Ising model on the edge-centred cubic lattice, with J₁, J₂, J₃ and J₃′

The infinite edge-centred cubic lattice consists of the integer points (x, y, z) with no odd coordinate (type A) or one (type B), with metric R² = x² + y² + z². Each site has a spin σ = ±1, and H = Σ J σᵢσⱼ, counting each pair once, with couplings labelled by symmetry class.

class | R² | example | pairs per site
1 | 1 | (0,0,0) to (1,0,0), A–B | 3/2
2 | 2 | (1,0,0) to (0,1,0), B–B | 3
3 | 4 | (0,1,0) to (2,1,0), B–B, no site at its midpoint | 3/2
3′ | 4 | (0,0,0) to (2,0,0), A–A | 3/4

Bound the ground-state energy per site, E₀, for (J₁, J₂, J₃, J₃′) = (20, 7, −4, 7), (3, 1, 1, 1), (−4, 1, 1, −1) and (20, 19, 22, 22).

With spatial averages C = ⟨σᵢσⱼ⟩, the energy per site is E = (3/2)J₁C₁ + 3J₂C₂ + (3/2)J₃C₃ + (3/4)J₃′C₃′. An inequality that holds in every state of a small cluster can be averaged over all the cluster's symmetry images. That makes it a linear constraint on these moments in any configuration, periodic or not. Below, a, b, c, … are the values on a cluster's sites, in order, and brackets give the classes of their pairs. Each step adds a constraint that the last optimum violates, and minimizes E again. The steps were picked from a wider search, with the final certificate known.

For (20, 7, −4, 7), E = 30C₁ + 21C₂ − 6C₃ + (21/4)C₃′. Term by term, E ≥ −249/4 at the moments (C₁, C₂, C₃, C₃′) = (−1, −1, 1, −1).
On the right triangle a (0,0,0), b (1,0,0), c (0,1,0) [ab, ac in class 1; bc in 2], ⟨(a+b+c)²⟩ = 3 + 4C₁ + 2C₂ ≥ 1, as the sum is odd, so L₁ = 1 + 2C₁ + C₂ ≥ 0. It was −2 at the last optimum; now linear programming gives E ≥ −129/4 at (0, −1, 1, −1).
On the equilateral triangle a (1,0,0), b (0,1,0), c (0,0,1) [all pairs in class 2], (a+b+c)² ≥ 1 gives L₂ = 1 + 3C₂ ≥ 0. It was −2; now E ≥ −113/4 at (−1/3, −1/3, 1, −1).
On (0,0,0), (1,0,0), (2,0,0) [ab, bc in 1; ac in 3′], (a+b+c)² ≥ 1 gives L₃ = 1 + 2C₁ + C₃′ ≥ 0. It was −2/3; now E ≥ −99/4 at (−1/3, −1/3, 1, −1/3).
On a (0,0,0), b (1,0,0), c (2,0,0), d (2,1,0), e (1,2,0), f (0,0,1) [ab, af, bc, cd in 1; bd, bf, de in 2; be in 3; ac in 3′; ad, ae, ce, cf in a further class 4, with R² = 5; df, ef in a further class 5, with R² = 6], ⟨(a+2b+c+d−e+f)²⟩ = 9 + 12C₁ + 6C₂ − 4C₃ + 2C₃′ ≥ 1, so L₄ = 4 + 6C₁ + 3C₂ − 2C₃ + C₃′ ≥ 0. It was −4/3; now E ≥ −83/4 at (−1/3, −1/3, 1/3, −1/3).
The certificate is E + 83/4 = (15/4)L₁ + (11/4)L₂ + (9/4)L₃ + 3L₄, in which no term is negative. From above, a search of periodic cells suggests σ = −1 only at (0,0,0), (0,0,1), (1,0,2), (0,0,3), with periods (2,0,0), (0,2,2), (0,2,−2) (8-site cell). Per cell 8 of 12, 16 of 24, 4 of 12 and 4 of 6 pairs are antiparallel, which matches the optimum, so E₀ = −83/4.
Relative to the ordering energy (a uniformly random configuration’s energy minus this one’s), 83/4, the gap went 200%, 55%, 36%, 19%, 0, and dropping one constraint reopens it to 24% (L₁), 27% (L₂), 7.2% (L₃) or 19% (L₄). For general couplings the multipliers are (3J₁ + 6J₃ − 3J₃′)/4 on L₁, (4J₂ + J₃ + J₃′ − J₁)/4 on L₂, (3J₃ + 3J₃′)/4 on L₃ and −3J₃/4 on L₄. Varying J₃′ alone, the proof holds for 4 ≤ J₃′ ≤ 12. Below 4 the structure is beaten by σ = −1 only where x + z ≡ 0 mod 2 (4-site cell), with moments (−1/3, −1/3, 1, 1). Above 12 it is beaten by σ = −1 only at (0,0,0), (0,0,1), (0,0,3), with periods (2,2,0), (2,0,2), (0,2,2) (8-site cell), with moments (0, −1/3, 1, −1).

For (3, 1, 1, 1), E = (9/2)C₁ + 3C₂ + (3/2)C₃ + (3/4)C₃′. With L₁ to L₄, E ≥ −17/4 at (−1/3, −1/3, −1, −1/3).
On (1,0,0), (0,1,0), (2,1,0) [ab, ac in 2; bc in 3], (a+b+c)² ≥ 1 gives L₅ = 1 + 2C₂ + C₃ ≥ 0. It was −2/3; now E ≥ −15/4 at (−1/2, 0, −1, 0).
The certificate is E + 15/4 = (3/2)L₁ + (3/4)L₃ + (3/4)L₅ + (3/4)(1 + C₃). Take σ = −1 only at (0,0,0), (2,1,0), (1,2,0), (2,0,1), (0,2,1), (1,0,2), (0,1,2), with periods (2,2,2), (2,−2,2), (−2,2,2) (16-site cell). Per cell 18 of 24, 24 of 48, 24 of 24 and 6 of 12 pairs are antiparallel, which matches the optimum, so E₀ = −15/4.
Relative to the ordering energy, 15/4, the gap went 13%, 0, and dropping one constraint reopens it to 40% (L₁), 20% (L₃) or 13% (L₅). The simpler choice of σ = −1 only at (0,0,0), (0,0,1), (1,0,2), (0,0,3), with periods (2,0,0), (0,2,2), (0,2,−2) (8-site cell) has moments (−1/3, −1/3, 1/3, −1/3), so the certificate's nonzero terms are L₅ = 2/3 and 1 + C₃ = 4/3, and it lies (3/4)·(2/3) + (3/4)·(4/3) = 3/2 above the lower bound.

For (−4, 1, 1, −1), E = −6C₁ + 3C₂ + (3/2)C₃ − (3/4)C₃′. With L₁ to L₅, E ≥ −33/4 at (1, −1/3, −1/3, 1).
On the sites of L₁, (b+c−a)² ≥ 1 gives L₆ = 1 − 2C₁ + C₂ ≥ 0. It was −4/3; now E ≥ −21/4 at (1, 1, −1, 1).
On the rectangle a (2,0,0), b (2,1,0), c (0,1,0), d (0,0,0) [ab, cd in 1; bc in 3; da in 3′], one of a = b, b ≠ c, c = d, d = a must fail. Their failure rates obey 2(1 − C₁)/2 + (1 + C₃)/2 + (1 − C₃′)/2 ≥ 1, or L₇ = 2 − 2C₁ + C₃ − C₃′ ≥ 0. It was −2; now E ≥ −9/2 at (1/2, 0, −1, 0).
The certificate is E + 9/2 = (3/8)L₅ + (9/4)L₆ + (3/4)L₇ + (3/8)(1 + C₃). Take σ = −1 only at (0,0,0), (1,0,0), (3,0,0), (0,1,0), (0,3,0), (0,0,1), (0,0,3), with periods (2,2,2), (2,−2,2), (−2,2,2) (16-site cell). Per cell 6 of 24, 24 of 48, 24 of 24 and 6 of 12 pairs are antiparallel, which matches the optimum, so E₀ = −9/2.
Relative to the ordering energy, 9/2, the gap went 83%, 17%, 0, and dropping one constraint reopens it to 5.6% (L₅), 61% (L₆) or 17% (L₇). As C₃′ = −(1/2)L₅ + L₆ − L₇ + (3/2)(1 + C₃), any configuration within ε of E₀ has −(4/3)ε ≤ C₃′ ≤ 4ε.

For (20, 19, 22, 22), E = 30C₁ + 57C₂ + 33C₃ + (33/2)C₃′. With L₁ to L₇, E ≥ −99/2 at (0, 0, −1, −1).
The certificate is E + 99/2 = 15L₃ + (57/2)L₅ + (9/2)(1 + C₃) + (3/2)(1 + C₃′). Take σ = −1 only where x − y − z ≡ 0, 1 mod 4 (8-site cell). Per cell 6 of 12, 12 of 24, 12 of 12 and 6 of 6 pairs are antiparallel, which matches the optimum, so E₀ = −99/2.
Relative to the ordering energy, 99/2, dropping one constraint reopens the gap to 30% (L₃) or 38% (L₅). For general couplings the multipliers are 3J₁/4 on L₃, 3J₂/2 on L₅, (3J₃ − 3J₂)/2 on (1 + C₃) and (3J₃′ − 3J₁)/4 on (1 + C₃′). Varying J₂ alone, the proof holds for 0 ≤ J₂ ≤ 22.

The searches whose results were kept took 0.5 s.